Rotating before bounding: the Majorana–Hubbard model on an open ladder of three rungs

The γᵢ are Hermitian, with γᵢγⱼ + γⱼγᵢ = 2δᵢⱼ, and act on 8 states, of both fermion parities. A string is a Hermitian product such as iγ₁γ₂, and squares to 1. Enclose the lowest eigenvalue E₀ of
  (a) H = −iγ₁γ₂ − iγ₁γ₃ − iγ₂γ₄ − iγ₃γ₄ − iγ₃γ₅ − iγ₄γ₆ − iγ₅γ₆ − 2γ₁γ₂γ₃γ₄ − 2γ₃γ₄γ₅γ₆
  (b) H = −iγ₁γ₂ − iγ₁γ₃ − iγ₂γ₄ − 2iγ₃γ₄ − iγ₃γ₅ − iγ₄γ₆ − iγ₅γ₆ + 2γ₁γ₂γ₃γ₄ + 2γ₃γ₄γ₅γ₆

Bounds, including intermediate ones, are rounded outwards (lower ones down, upper ones up). Percentages come from the rounded numbers as printed.

(a) A sum Σ aP of mutually anticommuting strings squares to Σ a², so it is at least −√(Σ a²). Splitting the terms into such groups,
  −iγ₁γ₃ − iγ₃γ₄ − iγ₃γ₅ ≥ −√(1 + 1 + 1) = −√3
  −iγ₂γ₄ − 2γ₃γ₄γ₅γ₆ ≥ −√(1 + 4) = −√5
  −2γ₁γ₂γ₃γ₄ − iγ₄γ₆ ≥ −√(4 + 1) = −√5
  −iγ₁γ₂ − iγ₅γ₆ ≥ −2 (term by term)
and E₀ ≥ −2 − √3 − 2√5 ≥ −8.2042.

A unitary U = exp(iθG/2) keeps the spectrum but changes this bound, so G and θ can be chosen to improve it. A string P that anticommutes with G becomes U†PU = cP + i·sPG, where c = cos θ and s = sin θ. G = iγ₂γ₃ with c = 0.6, s = 0.8 sends
  −iγ₁γ₂ → −(3i/5)γ₁γ₂ + (4i/5)γ₁γ₃, −iγ₁γ₃ → −(3i/5)γ₁γ₃ − (4i/5)γ₁γ₂, −iγ₂γ₄ → −(3i/5)γ₂γ₄ + (4i/5)γ₃γ₄, −iγ₃γ₄ → −(3i/5)γ₃γ₄ − (4i/5)γ₂γ₄, −iγ₃γ₅ → −(3i/5)γ₃γ₅ − (4i/5)γ₂γ₅, −2γ₃γ₄γ₅γ₆ → −1.2γ₃γ₄γ₅γ₆ − 1.6γ₂γ₄γ₅γ₆
and gives H′ = −(7i/5)γ₁γ₂ + (i/5)γ₁γ₃ − (7i/5)γ₂γ₄ + (i/5)γ₃γ₄ − (3i/5)γ₃γ₅ − (4i/5)γ₂γ₅ − iγ₄γ₆ − iγ₅γ₆ − 2γ₁γ₂γ₃γ₄ − 1.2γ₃γ₄γ₅γ₆ − 1.6γ₂γ₄γ₅γ₆.
G = iγ₂γ₆ with c = 0.6, s = 0.8 sends
  −(7i/5)γ₁γ₂ → −(21i/25)γ₁γ₂ + (28i/25)γ₁γ₆, −(7i/5)γ₂γ₄ → −(21i/25)γ₂γ₄ − (28i/25)γ₄γ₆, −(4i/5)γ₂γ₅ → −(12i/25)γ₂γ₅ − (16i/25)γ₅γ₆, −iγ₄γ₆ → −(3i/5)γ₄γ₆ + (4i/5)γ₂γ₄, −iγ₅γ₆ → −(3i/5)γ₅γ₆ + (4i/5)γ₂γ₅, −2γ₁γ₂γ₃γ₄ → −1.2γ₁γ₂γ₃γ₄ + 1.6γ₁γ₃γ₄γ₆, −1.2γ₃γ₄γ₅γ₆ → −0.72γ₃γ₄γ₅γ₆ + 0.96γ₂γ₃γ₄γ₅
and gives H″ = −(21i/25)γ₁γ₂ + (28i/25)γ₁γ₆ + (i/5)γ₁γ₃ − (i/25)γ₂γ₄ − (43i/25)γ₄γ₆ + (i/5)γ₃γ₄ − (3i/5)γ₃γ₅ + (8i/25)γ₂γ₅ − (31i/25)γ₅γ₆ − 1.2γ₁γ₂γ₃γ₄ + 1.6γ₁γ₃γ₄γ₆ − 0.72γ₃γ₄γ₅γ₆ + 0.96γ₂γ₃γ₄γ₅ − 1.6γ₂γ₄γ₅γ₆.

Grouping again,
  −(21i/25)γ₁γ₂ + 0.96γ₂γ₃γ₄γ₅ − 1.6γ₂γ₄γ₅γ₆ ≥ −2.047
  (i/5)γ₁γ₃ + (i/5)γ₃γ₄ ≥ −0.283
  −(i/25)γ₂γ₄ + (8i/25)γ₂γ₅ − 0.72γ₃γ₄γ₅γ₆ ≥ −0.789
  −1.2γ₁γ₂γ₃γ₄ − (3i/5)γ₃γ₅ + 1.6γ₁γ₃γ₄γ₆ ≥ −2.089
  (28i/25)γ₁γ₆ − (43i/25)γ₄γ₆ − (31i/25)γ₅γ₆ ≥ −2.398
so E₀ ≥ −7.606.

For an upper bound, use the original H and start from the state with iγ₁γ₃ = iγ₂γ₄ = iγ₅γ₆ = 1. Apply U in turn for
  G = iγ₁γ₄, c₁ = 21/29, s₁ = 20/29
  G = iγ₃γ₆, c₂ = 15/17, s₂ = 8/17
  G = iγ₂γ₆, c₃ = 40/41, s₃ = −9/41
Only products of the fixed strings have nonzero means in the starting state, so ⟨iγ₁γ₂⟩ = ⟨γ₃γ₄γ₅γ₆⟩ = s₁c₃ − c₁s₂s₃ = 15112/20213, ⟨iγ₁γ₃⟩ = c₁c₂ = 315/493, ⟨iγ₂γ₄⟩ = c₁c₃ + s₁s₂s₃ = 12840/20213, ⟨iγ₃γ₄⟩ = −s₁c₂ = −300/493, ⟨iγ₃γ₅⟩ = s₂ = 8/17, ⟨iγ₄γ₆⟩ = s₁s₂c₃ − c₁s₃ = 9613/20213, ⟨iγ₅γ₆⟩ = ⟨γ₁γ₂γ₃γ₄⟩ = c₂c₃ = 600/697. This gives ⟨H⟩ = −15112/20213 − 315/493 − 12840/20213 + 300/493 − 8/17 − 9613/20213 − 600/697 − 2·(600/697) − 2·(15112/20213) ≤ −6.4372.

Hence −7.606 ≤ E₀ ≤ −6.4372, a gap of 18% of the trial energy's depth below the spectrum's mean (at 0). Numerically (uncertified) E₀ ≈ −6.4641, so the lower bound has 98% of the slack.

(b) Grouping the terms,
  −iγ₁γ₃ − 2iγ₃γ₄ − iγ₃γ₅ ≥ −√(1 + 4 + 1) = −√6
  −iγ₂γ₄ + 2γ₃γ₄γ₅γ₆ ≥ −√(1 + 4) = −√5
  2γ₁γ₂γ₃γ₄ − iγ₄γ₆ ≥ −√(4 + 1) = −√5
  −iγ₁γ₂ − iγ₅γ₆ ≥ −2 (term by term)
and E₀ ≥ −2 − 2√5 − √6 ≥ −8.9217.

G = iγ₂γ₃ with c = 0.6, s = 0.8 sends
  −iγ₁γ₂ → −(3i/5)γ₁γ₂ + (4i/5)γ₁γ₃, −iγ₁γ₃ → −(3i/5)γ₁γ₃ − (4i/5)γ₁γ₂, −iγ₂γ₄ → −(3i/5)γ₂γ₄ + (4i/5)γ₃γ₄, −2iγ₃γ₄ → −(6i/5)γ₃γ₄ − (8i/5)γ₂γ₄, −iγ₃γ₅ → −(3i/5)γ₃γ₅ − (4i/5)γ₂γ₅, 2γ₃γ₄γ₅γ₆ → 1.2γ₃γ₄γ₅γ₆ + 1.6γ₂γ₄γ₅γ₆
and gives H′ = −(7i/5)γ₁γ₂ + (i/5)γ₁γ₃ − (11i/5)γ₂γ₄ − (2i/5)γ₃γ₄ − (3i/5)γ₃γ₅ − (4i/5)γ₂γ₅ − iγ₄γ₆ − iγ₅γ₆ + 2γ₁γ₂γ₃γ₄ + 1.2γ₃γ₄γ₅γ₆ + 1.6γ₂γ₄γ₅γ₆.
G = iγ₂γ₆ with c = 0.96, s = −0.28 sends
  −(7i/5)γ₁γ₂ → −(168i/125)γ₁γ₂ − (49i/125)γ₁γ₆, −(11i/5)γ₂γ₄ → −(264i/125)γ₂γ₄ + (77i/125)γ₄γ₆, −(4i/5)γ₂γ₅ → −(96i/125)γ₂γ₅ + (28i/125)γ₅γ₆, −iγ₄γ₆ → −(24i/25)γ₄γ₆ − (7i/25)γ₂γ₄, −iγ₅γ₆ → −(24i/25)γ₅γ₆ − (7i/25)γ₂γ₅, 2γ₁γ₂γ₃γ₄ → 1.92γ₁γ₂γ₃γ₄ + 0.56γ₁γ₃γ₄γ₆, 1.2γ₃γ₄γ₅γ₆ → 1.152γ₃γ₄γ₅γ₆ + 0.336γ₂γ₃γ₄γ₅
and gives H″ = −(168i/125)γ₁γ₂ − (49i/125)γ₁γ₆ + (i/5)γ₁γ₃ − (299i/125)γ₂γ₄ − (43i/125)γ₄γ₆ − (2i/5)γ₃γ₄ − (3i/5)γ₃γ₅ − (131i/125)γ₂γ₅ − (92i/125)γ₅γ₆ + 1.92γ₁γ₂γ₃γ₄ + 0.56γ₁γ₃γ₄γ₆ + 1.152γ₃γ₄γ₅γ₆ + 0.336γ₂γ₃γ₄γ₅ + 1.6γ₂γ₄γ₅γ₆.

Grouping again,
  −(168i/125)γ₁γ₂ − (299i/125)γ₂γ₄ − (131i/125)γ₂γ₅ ≥ −2.938
  (i/5)γ₁γ₃ − (2i/5)γ₃γ₄ ≥ −0.448
  1.92γ₁γ₂γ₃γ₄ − (3i/5)γ₃γ₅ + 0.56γ₁γ₃γ₄γ₆ ≥ −2.089
  0.336γ₂γ₃γ₄γ₅ − (43i/125)γ₄γ₆ − (92i/125)γ₅γ₆ ≥ −0.88
  −(49i/125)γ₁γ₆ + 1.6γ₂γ₄γ₅γ₆ + 1.152γ₃γ₄γ₅γ₆ ≥ −2.011
so E₀ ≥ −8.366.

For an upper bound, use the original H and take the state with iγ₁γ₂ = iγ₃γ₄ = iγ₅γ₆ = 1. Only products of the fixed strings have nonzero means, so ⟨iγ₁γ₃⟩ = ⟨iγ₂γ₄⟩ = ⟨iγ₃γ₅⟩ = ⟨iγ₄γ₆⟩ = 0, ⟨γ₁γ₂γ₃γ₄⟩ = ⟨γ₃γ₄γ₅γ₆⟩ = −1. This gives ⟨H⟩ = −1 − 2 − 1 + 2·(−1) + 2·(−1) = −8.

Hence −8.366 ≤ E₀ ≤ −8, a gap of 4.6% of the trial energy's depth below the spectrum's mean (at 0). Numerically E₀ ≈ −8.0000, so the lower bound has all of the slack.